Periodic minorants for the fluxonium potential 2φ² − 4 cos φ + 2 cos 2φ

A Josephson junction shunted by an inductor, at zero flux, has H = 4n² + V in units of its charging energy, with V = 2φ² − 4 cos φ + 2 cos 2φ. Here n = −i d/dφ, and φ runs over the whole line. Bound the two lowest levels, E₀ and E₁.

Bounds, including those on π² and E₁ − E₀, are rounded outwards (lower ones down, upper ones up). Gaps come from the printed numbers.

Replacing the cosines by −6 leaves an oscillator of frequency √32, so E₀ ≥ −3.18 and E₁ ≥ 2.48. To do better, take a whole number M, put z = cos(φ/M), and keep the first J of the positive terms in φ² = M²[2(1 − z) + (1/3)(1 − z)² + (4/45)(1 − z)³ + …], for |φ| ≤ πM. Neumann cuts at ±πM only lower the levels, so in each parity the lesser of the inner level and the least V outside is a lower bound. With M = 2, V > 72.4 outside, as π² > 9.8, and J = 1 gives V ≥ 16z⁴ − 24z² − 16z + 22 inside. The inner problem's lowest even and odd states ψ have the sign of a factor G, so μₜ = ∫zᵗGψ dφ are moments of a positive measure (Handy and Bessis). Write (H − E)Gh(z) = GR, with primes for d/dz. Then ∫GRψ dφ = 0 is their recursion.
For E₀, with G = 1 and μ₀ = 1:
  R = (z² − 1)h″ + zh′ + (16z⁴ − 24z² − 16z + 22 − E)h
  16μₜ₊₄ − 24μₜ₊₂ − 16μₜ₊₁ + [(t² + 22) − E]μₜ − t(t − 1)μₜ₋₂ = 0
  μ₄ = (−22 + E + 16μ₁ + 24μ₂)/16
  μ₅ = (−23μ₁ + Eμ₁ + 16μ₂ + 24μ₃)/16
  μ₆ = (−62 + 3E + 48μ₁ + 20μ₂ + 2Eμ₂ + 32μ₃)/32
At E = 0,
  h = z⁴ + 100z³ + 100z² − 30z + 25
  h′ = 4z³ + 300z² + 200z − 30
  h″ = 12z² + 600z + 200
  R = 16z⁸ + 1600z⁷ + 1576z⁶ − 2896z⁵ − 3562z⁴ + 2220z³ + 2468z² − 1690z + 350
R is positive for −1 < z < 1, with minimum 8.2 at z ≈ 0.912. As h > 0 too, the local energy E + R/h exceeds E, and E₀ > 0 (Barta).
For E₁, with G = sin(φ/4) and μ₀ = 1:
  R = (z² − 1)h″ + (2z + 1)h′ + (16z⁴ − 24z² − 16z + 22.25 − E)h
  16μₜ₊₄ − 24μₜ₊₂ − 16μₜ₊₁ + [0.25(4t² + 4t + 89) − E]μₜ + tμₜ₋₁ − t(t − 1)μₜ₋₂ = 0
  μ₄ = (−89 + 4E + 64μ₁ + 96μ₂)/64
  μ₅ = (−4 − 97μ₁ + 4Eμ₁ + 64μ₂ + 96μ₃)/64
  μ₆ = (−251 + 12E + 176μ₁ + 62μ₂ + 8Eμ₂ + 128μ₃)/128
At E = 6,
  h = z⁴ + z³ + 0.5z² + 0.2z + 0.09
  h′ = 4z³ + 3z² + z + 0.2
  h″ = 12z² + 6z + 1
  R = 16z⁸ + 16z⁷ − 16z⁶ − 36.8z⁵ + 9.69z⁴ + 19.45z³ − 3.235z² − 2.79z + 0.6625
R is positive for −1 < z < 1, with minimum 0.041 at z ≈ 0.303. Also h > 0, so E₁ > 6.

The table has the best bounds found for other M and J too, each with an exactly checked h. Diagonalization guides the choice of M, E and the highest moment, and the times leave out the lower orders run first. The gap is from E₀'s lower bound to its best upper bound, which is given below, relative to E₁ − E₀ ≈ 6.07.

M | J | highest moment in either parity | E₀ ≥ | E₁ ≥ | gap | seconds
2 | 1 | 16 | 0.429 | 6.34 | 0.0085 | 0.3
2 | 2 | 16 | 0.4757 | 6.530 | 7.8×10⁻⁴ | 0.3
3 | 1 | 24 | 0.457 | 6.461 | 0.0039 | 0.5
3 | 3 | 32 | 0.480383 | 6.55479 | 1.1×10⁻⁵ | 1
4 | 4 | 40 | 0.4804492 | 6.5552450 | 2.4×10⁻⁷ | 2
5 | 8 | 40 | 0.480450639 | 6.55525015 | 4.0×10⁻⁹ | 4

For M = 3 and J = 3 the potential is 64z⁶ − 96z⁴ − 17.6z³ + 46.8z² − 40.8z + 41.6. Moments up to z⁸, z¹², z¹⁶, z²⁰, z²⁴ and z³² give E₀ ≥ 0.03, 0.34, 0.4779, 0.48026, 0.480377 and 0.480383.

From above, a Gaussian of variance v, and φ times it, have the energies
  1/v + 2v − 4 exp(−0.5v) + 2 exp(−2v)
  3/v + 6v − 4(1 − v) exp(−0.5v) + 2(1 − 4v) exp(−2v)

oscillator states of each parity | v | E₀ ≤ | E₁ ≤
1 | 0.7 | 0.504 | 6.76
4 | 0.5 | 0.4804545 | 6.555266
12 | 0.4 | 0.480450663 | 6.55525079
45 | 0.3 | 0.480450664 | 6.55525080

So the best bounds put the transition energy E₁ − E₀ in [6.074799487, 6.074800151].